Two protons and eight neutrons in the 0g9/2 shell with an attraction in J = 5 pairs alone: bounds on the lowest I = 2, T = 3 level

Two protons and eight neutrons occupy one j = 9/2 orbit, a finite basis of 20 states. In MeV,
H = −n₅,
where n_J counts the pairs of angular momentum J = 0, …, 9 (isospin 1 for even J, 0 for odd). The lowest level thus has as many J = 5 pairs as its quantum numbers permit. Bound E, the lowest of the eleven levels with total spin I = 2 and isospin T = 3.

Bounds are rounded outwards (lower ones down, upper ones up). Gaps and percentages come from the printed numbers.

⟨H⟩ depends only on the mean n_J ≥ 0, so minimizing it under any conditions that every state obeys bounds E from below. There are 10·9/2 = 45 pairs, so E ≥ 45·(−1) = −45. Written as a sum over pairs, T² fixes Y = n₀ + n₂ + n₄ + n₆ + n₈ at T(T + 1)/2 + 3·10·8/8 = 36. Likewise I² fixes X = 2 n₁ + 6 n₂ + 12 n₃ + 20 n₄ + 30 n₅ + 42 n₆ + 56 n₇ + 72 n₈ + 90 n₉ at I(I + 1) + 10·8·j(j + 1) = 6 + 1980 = 1986. These sum rules give −9.000, at n₅ = 9, n₆ = 146/5 and n₈ = 34/5.

The square of the rank-k multipole operator (k = 2, …, 9) can't be negative. Recoupled into pairs, it is G_k = 10 + 2 Σ R_k(J) n_J ≥ 0, with R_k(J) = −10(−1)^J{9/2 9/2 J; 9/2 9/2 k} (a 6j symbol). The isovector one (k ≥ 1) is G′_k = 30 + 2 (Σ_(J even) − 3 Σ_(J odd)) R_k(J) n_J ≥ 0. The SO(5) quasi-spin Casimir gives n₀ = [(10 − v)(16 − v)/4 + t(t + 1) − 12]/10 at seniority v and reduced isospin t. State counting allows (v, t) = (2, 1), (4, 2), (4, 1) and (4, 0), with n₀ = 9/5, 6/5, 4/5 and 3/5, so 3/5 ≤ n₀ ≤ 9/5.

Of these 19 inequalities the minimum violates six. Each step imposes the violated one that raises the bound most. Only the closest runners-up are named, and bounds come from the unrounded minima.
1. G₅ = 10 − (858 n₀ + 338 n₁ − 247 n₂ − 387 n₃ − 17 n₄ + 339 n₅ + 104 n₆ − 376 n₇ + 204 n₈ − 36 n₉)/429 is −7.42 there. Imposing G₅ ≥ 0 gives E ≥ −8.867, at n₂ ≈ 13.33, n₅ ≈ 8.87, n₇ ≈ 0.133 and n₈ ≈ 22.67. In its place, G₂ (which was −26) would give no gain, G₆ (which was −14) would give no gain and G′₆ (which was −2.6) would give no gain.
2. G′₃ = 30 − (6006 n₀ − 13650 n₁ + 2093 n₂ + 1665 n₃ − 2429 n₄ + 8127 n₅ − 1120 n₆ − 4704 n₇ + 2940 n₈ + 5292 n₉)/3003 is −25.3 there. Imposing G′₃ ≥ 0 gives E ≥ −7.158, at n₂ ≈ 7.39, n₅ ≈ 7.16, n₆ ≈ 14.53, n₇ ≈ 1.84 and n₈ ≈ 14.08. In its place, G₃ (which was −14) would give −7.376, G₉ (which was −3.8) would give −7.790 and G₄ (which was −9.5) would give −8.024.
3. Imposing n₀ ≥ 3/5 gives E ≥ −6.562, at n₀ = 3/5, n₂ ≈ 7.65, n₅ ≈ 6.56, n₆ ≈ 13.05, n₇ ≈ 2.44 and n₈ ≈ 14.70. In its place, G₂ (which was −5.5) would give no gain.
4. G₃ = 10 − (6006 n₀ + 4550 n₁ + 2093 n₂ − 555 n₃ − 2429 n₄ − 2709 n₅ − 1120 n₆ + 1568 n₇ + 2940 n₈ − 1764 n₉)/3003 is −1.41 there. Imposing G₃ ≥ 0 gives E ≥ −6.407, at n₀ = 3/5, n₂ ≈ 7.11, n₅ ≈ 6.41, n₆ ≈ 14.37, n₇ ≈ 2.59 and n₈ ≈ 13.92. In its place, G₂ (which was −3.0) would give no gain.
5. G₂ = 10 + (66 n₀ + 58 n₁ + 43 n₂ + 23 n₃ + n₄ − 19 n₅ − 32 n₆ − 32 n₇ − 12 n₈ + 36 n₉)/33 is −4.7 there. Imposing G₂ ≥ 0 gains nothing, but moves the minimum to n₀ = 3/5, n₂ ≈ 6.99, n₄ ≈ 3.03, n₅ ≈ 6.41, n₆ ≈ 9.96, n₇ ≈ 2.08, n₈ ≈ 15.42 and n₉ ≈ 0.519.
6. G₆ = 10 + (858 n₀ + 130 n₁ − 416 n₂ − 160 n₃ + 328 n₄ + 104 n₅ − 365 n₆ + 247 n₇ − 75 n₈ + 9 n₉)/429 is −1.7 there. Imposing G₆ ≥ 0 gains nothing, but moves the minimum to n₀ = 3/5, n₂ ≈ 6.676, n₄ ≈ 3.831, n₅ ≈ 6.406, n₆ ≈ 9.094, n₇ ≈ 2.229, n₈ ≈ 15.799 and n₉ ≈ 0.3651.
Now all 19 hold, and G′₃ is no longer tight. The linear program's multipliers give a certificate, in which no term after the first is negative in this sector. Using Σ n_J = 45,
H = −2082/325 + (99/65) n₁ + (11/35) n₃ + (11/20) G₅ + (21/13) (n₀ − 3/5) + (11/100) G₃ + (42/65) (Y − 36) + (3/325) (X − 1986) ≥ −2082/325.
Leaving out one group at a time, the linear program falls to −7.815 without the odd-rank G_k and to −6.857 without seniority, and can spare the G′_k or the even-rank G_k.

Trial states in this sector bound E from above. One of greatest G₂, with n_J ≈ 1.60, 0.59, 5.00, 1.48, 7.37, 1.51, 9.03, 1.72, 13.01, 3.69, gives E ≤ −1.513. The best I = 2, T = 3 vector in 136 determinants (40 ms), with n_J ≈ 0.64, 0.81, 4.35, 1.02, 7.02, 3.36, 10.37, 1.60, 13.62, 2.22, gives E ≤ −3.355. The best vector's excess of 3.052 MeV over −6.407 comes from the certificate's terms (multiplier times value in the unrounded state), led by (99/65)·0.812 for n₁ (40.5%), (11/20)·1.72 for G₅ (31.0%), (11/100)·4.35 for G₃ (15.7%), (11/35)·1.02 for n₃ (10.5%) and (21/13)·0.0432 for (n₀ − 3/5) (2.3%).

For O of the form a†a†a† (T1) or a†a†a (T2), the three-body terms of O†O + OO† ≥ 0 cancel, which leaves 49 matrix conditions on the n_J, of size ≤ 10. Another minimum of the linear program violates 25, above all T2 at rank 11/2 and isospin 1/2. That one implies −42 n₀ + 162 n₁ − 20 n₂ + 27 n₃ + 34 n₄ − 32 n₅ + 10 n₆ + 48 n₇ − 16 n₈ + 5 n₉ ≥ 0, where step 6 has −286, and this cut alone gives −5.440. With all 49, a minimum (uncertified) has n_J ≈ 0.60, 0.35, 4.60, 0.76, 7.01, 4.21, 9.91, 1.92, 13.88, 1.77.
conditions | E ≥ | gap | time
sum rules | −9.000 | 363% | <1 ms
linear program | −6.407 | 196% | 3 ms
+ T1 | −5.288 | 124% | 30 ms
+ T2 | −4.206 | 55% | 80 ms
Gaps to the upper bound are shares of the 1.555 MeV of binding below −1.800, the mean energy of all T = 3 states. So −4.206 ≤ E ≤ −3.355 MeV, with the lower bound from the T2 row, whose own certificate isn't printed.

Nearby spins have these numbers of levels, two lower bounds and upper bound.
I | levels | linear program | + T1, T2 | E ≤
0 | 4 | −6.462 | −4.114 | −2.936
1 | 3 | −6.120 | −4.048 | −2.496
2 | 11 | −6.407 | −4.206 | −3.355
3 | 9 | −6.351 | −4.170 | −3.198
4 | 15 | −6.277 | −4.122 | −3.211
5 | 12 | −6.185 | −4.061 | −2.897
6 | 16 | −6.074 | −3.984 | −2.936
7 | 12 | −5.945 | −3.887 | −2.690
The lowest T = 3 level lies at or below −3.355. Run on all 17 possible spins, listed or not, the linear program excludes none. Adding T1 and T2 leaves I ≤ 10, the least bound among the rest being −3.341 at I = 11.